Four estimates tested against bounds for the Bose–Hubbard model on a wheel with seven spokes

The bonds ⟨ij⟩ are 1–2, 1–7, 1–8, 2–3, 2–8, 3–4, 3–8, 4–5, 4–8, 5–6, 5–8, 6–7, 6–8, 7–8. N bosons have H = −Σ t(bᵢ†bⱼ + bⱼ†bᵢ) + Σ U nᵢ(nᵢ − 1)/2. On which side of the lowest eigenvalue E₀ do the usual estimates from three moments of a state φ fall?
  (a) N = 2; t = 1; U = 2; φ is built from a configuration of lowest energy
  (b) N = 2; t = 1; U = 1; φ is built from a configuration of lowest energy

Bounds are rounded outwards (lower ones down, upper ones up), while estimates and Ritz values are rounded to the nearest. Percentages come from the rounded numbers as printed.

(a) Use the symmetric wavefunction ψ of the N positions, labelled by the sites' occupations. A hop from a site with n bosons then carries a factor n. No off-diagonal element is positive, so by Perron–Frobenius some ground state is nonnegative and has every symmetry. Up to the site permutations (1 2 3 4 5 6 7) and (1 2)(3 7)(4 6), the amplitudes (with their weights) are ψ₁ on 20000000 (7), ψ₂ on 11000000 (14), ψ₃ on 10100000 (14), ψ₄ on 10010000 (14), ψ₅ on 10000001 (14), ψ₆ on 00000002 (1). The weight w counts the configurations that share an amplitude, times N!/Π nᵢ!. H is symmetric for the squared norm Σ wψ², and ⟨H⟩ = Σ wψ(Hψ)/Σ wψ². On the amplitudes, H acts as
  (Hψ)₁ = 2ψ₁ − 4ψ₂ − 2ψ₅
  (Hψ)₂ = −2ψ₁ − 2ψ₃ − 2ψ₅
  (Hψ)₃ = −2ψ₂ − 2ψ₄ − 2ψ₅
  (Hψ)₄ = −2ψ₃ − 2ψ₄ − 2ψ₅
  (Hψ)₅ = −ψ₁ − 2ψ₂ − 2ψ₃ − 2ψ₄ − 2ψ₅ − ψ₆
  (Hψ)₆ = −14ψ₅ + 2ψ₆

φ = (0, 1, 0, 0, 0, 0) has Hφ = (−4, 0, −2, 0, −2, 0) and H²φ = (−4, 16, 4, 8, 12, 28). Its means of H, H² and H³ are 0/14, 224/14, −336/14, so its energy is η = 0, with variance σ² = 16 and third central moment κ = −24. In the span of φ and Hφ, the Ritz values are η + y ± √(y² + σ²) with y = κ/(2σ²), here −3/4 ± √(9/16 + 16) ≈ −4.820, 3.320, and φ's squared overlap with the lower state is p = [1 + y/√(y² + σ²)]/2 ≈ 0.408.

For any positive ψ, the lowest level is a weighted average of the entry-by-entry ratios Hψ/ψ, as the overlap of ψ with that nonnegative ground state shows. So the least ratio is a lower bound (Barta), while ⟨H⟩ is an upper bound. ψ = (13, 16, 17, 17, 29, 44) gives Hψ = (−96, −118, −124, −126, −215, −318), with ratios of about −7.38, −7.375, −7.29, −7.41, −7.41, −7.23. The least gives E₀ ≥ −215/29 ≥ −7.4138, and ⟨H⟩ = (−8736 − 26432 − 29512 − 29988 − 87290 − 13992)/(1183 + 3584 + 4046 + 4046 + 11774 + 1936) ≤ −7.3751.

Hence −7.4138 ≤ E₀ ≤ −7.3751, a gap of 0.52% of the trial energy's depth below the best unsymmetrized configuration (at 0). Numerically (uncertified) E₀ ≈ −7.3755, so the lower bound has 99% of the slack.

Set against that enclosure, the estimates from φ (with the Ritz values and p unrounded) are
  Weinstein, η − σ: −4.000, above E₀
  Temple, η − σ²/(β − η) with the upper Ritz value for β: −4.820, above E₀
  Davidson, which multiplies the lower Ritz value's gain on η by 2 − p: −7.674, below E₀
  connected moments, η − σ⁴/κ: 10.667, above E₀
Temple's formula has returned the lower Ritz value, an upper bound: it needs a β that is at most the second level. Weinstein's interval η ± σ always holds some level, but here not the lowest.

(b) Now
  (Hψ)₁ = ψ₁ − 4ψ₂ − 2ψ₅
  (Hψ)₂ = −2ψ₁ − 2ψ₃ − 2ψ₅
  (Hψ)₃ = −2ψ₂ − 2ψ₄ − 2ψ₅
  (Hψ)₄ = −2ψ₃ − 2ψ₄ − 2ψ₅
  (Hψ)₅ = −ψ₁ − 2ψ₂ − 2ψ₃ − 2ψ₄ − 2ψ₅ − ψ₆
  (Hψ)₆ = −14ψ₅ + ψ₆

φ = (0, 1, 0, 0, 0, 0) has Hφ = (−4, 0, −2, 0, −2, 0) and H²φ = (0, 16, 4, 8, 12, 28). Its means of H, H² and H³ are 0/14, 224/14, −448/14, so η = 0, with σ² = 16 and κ = −32. The Ritz values are −1 ± √(1 + 16) ≈ −5.123, 3.123, and p ≈ 0.379.

ψ = (16, 18, 18, 18, 32, 53) gives Hψ = (−120, −132, −136, −136, −241, −395), with ratios of about −7.5, −7.33, −7.56, −7.56, −7.53, −7.45. The least gives E₀ ≥ −68/9 ≥ −7.5556, and ⟨H⟩ = (−13440 − 33264 − 34272 − 34272 − 107968 − 20935)/(1792 + 4536 + 4536 + 4536 + 14336 + 2809) ≤ −7.5019.

Hence −7.5556 ≤ E₀ ≤ −7.5019, a gap of 0.72% of the trial energy's depth below the best unsymmetrized configuration (at 0). Numerically E₀ ≈ −7.5027, so the lower bound has 99% of the slack.

Set against that enclosure, the estimates from φ (with the Ritz values and p unrounded) are
  Weinstein: −4.000, above E₀
  Temple: −5.123, above E₀
  Davidson: −8.306, below E₀
  connected moments: 8.000, above E₀